Consistent marginals for the spin-(½, ½, 1, ½, ½) Heisenberg chain of bow ties

Each cell n ∈ ℤ has spins aₙ, bₙ, cₙ, dₙ and fₙ of lengths ½, ½, 1, ½ and ½ (ħ = 1), and

H = Σₙ [aₙ·cₙ + bₙ·cₙ + cₙ·dₙ + cₙ·fₙ + 2 (aₙ·bₙ + dₙ·fₙ) + 0.5 (dₙ·aₙ₊₁ + fₙ·bₙ₊₁)].

Bound the ground-state energy per cell, e, by requiring a cluster's density matrix to look translation invariant.

Gaps and percentages come from the printed, rounded numbers, unless stated otherwise.

On the consecutive sites a₁, b₁, c₁, d₁, f₁, a₂, b₂, c₂ (written a₁…c₂), sharing each term equally among its copies gives

K = (1/2) (a₁·c₁ + a₂·c₂ + b₁·c₁ + b₂·c₂ + d₁·a₂ + f₁·b₂) + c₁·d₁ + c₁·f₁ + a₁·b₁ + a₂·b₂ + 2 d₁·f₁,

whose translates add up to H. The lowest sectors of K begin at −3.250 for total spin 0 (19 multiplets), −3.137 for 1 (43) and −3.086 for 2 (40). So e ≥ −3.25 (bounds are verified and rounded outwards). Averaged over translations, the true state has the same reduced density matrix (marginal) on a₁b₁c₁ and a₂b₂c₂, and minimizing ⟨K⟩ under that condition raises the bound to −3.1871. To see what matters, each row below requires one more operator to have the same mean on all its copies in the cluster. Each was picked for its gain and simplicity, from up to 13 tried at that step.

operator | copies' means in the previous optimal density matrix | e ≥ | part of the full gain so far | lost if only this row is dropped (from unrounded values)
aₙ·bₙ | −0.75, −0.24 | −3.20241 | 76% | 27%
{aₙ·cₙ, cₙ·bₙ} (anticommutator) | −0.14, −0.25 | −3.1892 | 97% | 0.2%
aₙ·cₙ | −0.276, −0.271 | −3.1892 | 97% | 3%
bₙ·cₙ | −0.281, −0.270 | −3.1871 | 100% | 3%

The multipliers of these conditions add terms that cancel between translates. Rounded, they give the certificate

K′ = 0.18 a₁·c₁ + 0.82 a₂·c₂ + 0.18 b₁·c₁ + 0.82 b₂·c₂ + c₁·d₁ + c₁·f₁ + 0.17 a₁·b₁ + 1.83 a₂·b₂ + 2 d₁·f₁ + 0.5 d₁·a₂ + 0.5 f₁·b₂ + 0.03 {a₁·c₁, c₁·b₁} − 0.03 {a₂·c₂, c₂·b₂}.

The lowest sectors of K′ begin at −3.186 for total spin 0, −3.19042 for 1 and −3.064 for 2. So e ≥ −3.1905. The last row's −3.1871 uses the multipliers before rounding, in a separate certificate.

Matrix-product states of bond dimension χ give e ≤ −3.035 (χ = 2), −3.121 (χ = 4), −3.140 (χ = 8), −3.150 (χ = 16) and −3.151 (χ = 32). The best product state found has −1.750, so the correlation energy is about 1.401. The table's three lower bounds impose no condition, equal means for the terms of H, and equal marginals. The gap from the third to −3.151 is given relative to the correlation energy.

best cluster tried of each length | states | no condition | terms of H | marginals | gap | time
c₁…c₂ | 144 | −3.225 | −3.225 | −3.225 | 5.3% | 0.1 s
b₁…c₂ | 288 | −3.685 | −3.213 | −3.213 | 4.4% | 0.1 s
a₁…c₂ | 576 | −3.25 | −3.188 | −3.1871 | 2.6% | 0.2 s
c₁…a₃ | 1152 | −3.206 | −3.1871 | −3.187 | 2.6% | 0.3 s
a₁…f₂ | 2304 | −3.296 | −3.188 | −3.186 | 2.5% | 0.8 s
a₁…a₃ | 4608 | −3.239 | −3.181 | −3.178 | 1.9% | 4 s

Hence −3.178 ≤ e ≤ −3.151. The lower bound comes from the marginals on a₁…a₃, by a separate certificate that is not printed. On a₁…a₃, operators outside H close 10% of the gap left at −3.181.

uncertified mean (a selection) | optimum on 8 spins | on 11 | trial state
aₙ·cₙ | −0.278 | −0.255 | −0.233
bₙ·cₙ | −0.278 | −0.253 | −0.233
cₙ·dₙ | −0.277 | −0.253 | −0.233
cₙ·fₙ | −0.277 | −0.254 | −0.233
aₙ·bₙ | −0.451 | −0.475 | −0.496
dₙ·fₙ | −0.451 | −0.475 | −0.496
dₙ·aₙ₊₁ | −0.274 | −0.263 | −0.233
fₙ·bₙ₊₁ | −0.274 | −0.263 | −0.233

The optimum has entropy 1.35 bits on a₁…c₂ but 2.22 on a₁b₁c₁, a drop that no translation-invariant state can have. On a₁…a₃ the drop is 1.4 bits.

With coefficient g on O = dₙ·aₙ₊₁ + fₙ·bₙ₊₁, equal marginals within a₁…a₃ and freshly optimized trial states with χ ≤ 16 give:

g | e ≥ | e ≤ | product state | gap | ⟨O⟩ at the optimum | in the trial state
0.25 | −3.068 | −3.055 | −1.625 | 0.91% | −0.354 | −0.298
0.5 | −3.178 | −3.150 | −1.750 | 2.0% | −0.526 | −0.463
0.75 | −3.331 | −3.287 | −1.875 | 3.1% | −0.690 | −0.635
1 | −3.521 | −3.465 | −2.000 | 3.8% | −0.830 | −0.788
1.5 | −3.989 | −3.918 | −2.250 | 4.3% | −1.022 | −1.002